Ising network of seven spins with a uniform cavity mode

With Pauli matrices X, Y, Z, and no cut-off on the quanta, whose energy is the unit,
H = h + a†a + gV(a + a†), g = 0.3,
h = 0.25(X₁ + X₂ + X₃ + X₄ + X₅ + X₆ + X₇) + Z₁Z₂ + Z₂Z₃ + Z₃Z₄ + Z₃Z₅ + Z₃Z₇ + Z₄Z₅ + Z₅Z₆ + Z₆Z₇,
V = Z₁ + Z₂ + Z₃ + Z₄ + Z₅ + Z₆ + Z₇.
Enclose the lowest energy E.

Bounds are rounded outwards (lower ones down, upper ones up). Gaps come from the printed numbers.

h has the lowest level −6.36049. With |A|² = A†A, dropping |a + gV|² leaves h − 0.09V² ≥ −6.466, where
V² = 7 + 2(Z₁Z₂ + Z₁Z₃ + Z₁Z₄ + Z₁Z₅ + Z₁Z₆ + Z₁Z₇ + Z₂Z₃ + Z₂Z₄ + Z₂Z₅ + Z₂Z₆ + Z₂Z₇ + Z₃Z₄ + Z₃Z₅ + Z₃Z₆ + Z₃Z₇ + Z₄Z₅ + Z₄Z₆ + Z₄Z₇ + Z₅Z₆ + Z₅Z₇ + Z₆Z₇).
The bound ignores the commutators
C = [h, V] = −0.5i(Y₁ + Y₂ + Y₃ + Y₄ + Y₅ + Y₆ + Y₇),
D = [V, C] = −X₁ − X₂ − X₃ − X₄ − X₅ − X₆ − X₇,
C†C = 1.75 + 0.5(Y₁Y₂ + Y₁Y₃ + Y₁Y₄ + Y₁Y₅ + Y₁Y₆ + Y₁Y₇ + Y₂Y₃ + Y₂Y₄ + Y₂Y₅ + Y₂Y₆ + Y₂Y₇ + Y₃Y₄ + Y₃Y₅ + Y₃Y₆ + Y₃Y₇ + Y₄Y₅ + Y₄Y₆ + Y₄Y₇ + Y₅Y₆ + Y₅Y₇ + Y₆Y₇).

Eigenstates have ⟨[H, Va]⟩ = ⟨(C − V)a − gV²⟩ = 0. Adding cg times this and its adjoint turns the square into |a + g(1 − c)V − gcC|², and leaves h − g²[(1 + c²)V² − c(1 − c)D + c²C†C]. Its lowest level, a lower bound on E for any c, is at least −6.452 at c = 0.1, −6.449 at 0.15, −6.448 at 0.2, −6.449 at 0.25 and −6.453 at 0.3 (near the best of eleven values tried, 70 ms in all). For c = 0.2 the operator is
h − 0.0936V² + 0.0144D − 0.0036C†C = −0.6615 + 0.2356(X₁ + X₂ + X₃ + X₄ + X₅ + X₆ + X₇) − 0.0018(Y₁Y₂ + Y₁Y₃ + Y₁Y₄ + Y₁Y₅ + Y₁Y₆ + Y₁Y₇ + Y₂Y₃ + Y₂Y₄ + Y₂Y₅ + Y₂Y₆ + Y₂Y₇ + Y₃Y₄ + Y₃Y₅ + Y₃Y₆ + Y₃Y₇ + Y₄Y₅ + Y₄Y₆ + Y₄Y₇ + Y₅Y₆ + Y₅Y₇ + Y₆Y₇) + 0.8128(Z₁Z₂ + Z₂Z₃ + Z₃Z₄ + Z₃Z₅ + Z₃Z₇ + Z₄Z₅ + Z₅Z₆ + Z₆Z₇) − 0.1872(Z₁Z₃ + Z₁Z₄ + Z₁Z₅ + Z₁Z₆ + Z₁Z₇ + Z₂Z₄ + Z₂Z₅ + Z₂Z₆ + Z₂Z₇ + Z₃Z₆ + Z₄Z₆ + Z₄Z₇ + Z₅Z₇).

The adiabatic bound works with the coordinate q = (a + a†)/2 instead. The zero-point energy of an oscillator of frequency κ gives a†a ≥ (1 − κ²)q² − (1 − κ)/2, and what is left can be minimized at each q. The lowest level of h + 0.6qV is concave in q, so it lies above its chords, and its slope is at most 4.2 in size. At q = 0, ±0.4, …, ±2.8 it is at least −6.361, −6.466, −6.676, −6.937, −7.292, −7.844, −8.518, −9.245. With κ = 0.7 the worst piece is −6.361 − 0.2625q + 0.51q² − 0.15, at q ≈ 0.257, so E ≥ −6.545. A finer and wider grid gives −6.532 at κ = 0.75, and a coherent state at q = 0 gives E ≤ −6.360.

Ritz gives −6.4204 with 1 quantum, −6.42467 with 2 and −6.4249907 with 4. From below, E ≥ x if every 128×128 pivot Fₙ = h + n − x − (n + 1)g²VFₙ₊₁⁻¹V is positive, where a completed square shows Fₙ ≥ n/2 for large n. With that and Ritz at 26 quanta, E is in [−6.4249933, −6.4249932] (0.3 s). Relative to the shift from h's level (≈ 0.0645) the gaps are 64% (square), 36% (commutator) and 166% (adiabatic).

uncertified means | h | V² | D | C†C
lowest level at c = 0 | −6.36 | 1.22 | 2.00 | 1.78
at c = 0.2 | −6.36 | 1.20 | 1.95 | 1.79
Ritz state, with ⟨a†a⟩ ≈ 0.046 | −6.34 | 1.17 | 1.83 | 1.83

As g varies, with the lower bounds on the left:
g | square | commutator (c) | adiabatic (κ) | E | coherent state
0.075 | −6.367 | −6.366 (0.2) | −6.376 (0.97) | [−6.365, −6.364] | −6.360
0.15 | −6.386 | −6.382 (0.2) | −6.410 (0.92) | [−6.377, −6.376] | −6.360
0.225 | −6.419 | −6.409 (0.2) | −6.464 (0.82) | [−6.397, −6.396] | −6.360
0.3 | −6.466 | −6.448 (0.2) | −6.532 (0.75) | [−6.425, −6.424] | −6.360
0.45 | −6.627 | −6.582 (0.2) | −6.738 (0.4) | [−6.522, −6.521] | −6.403
0.6 | −9.815 | −9.812 (0.01) | −10.235 (0) | [−9.751, −9.750] | −9.727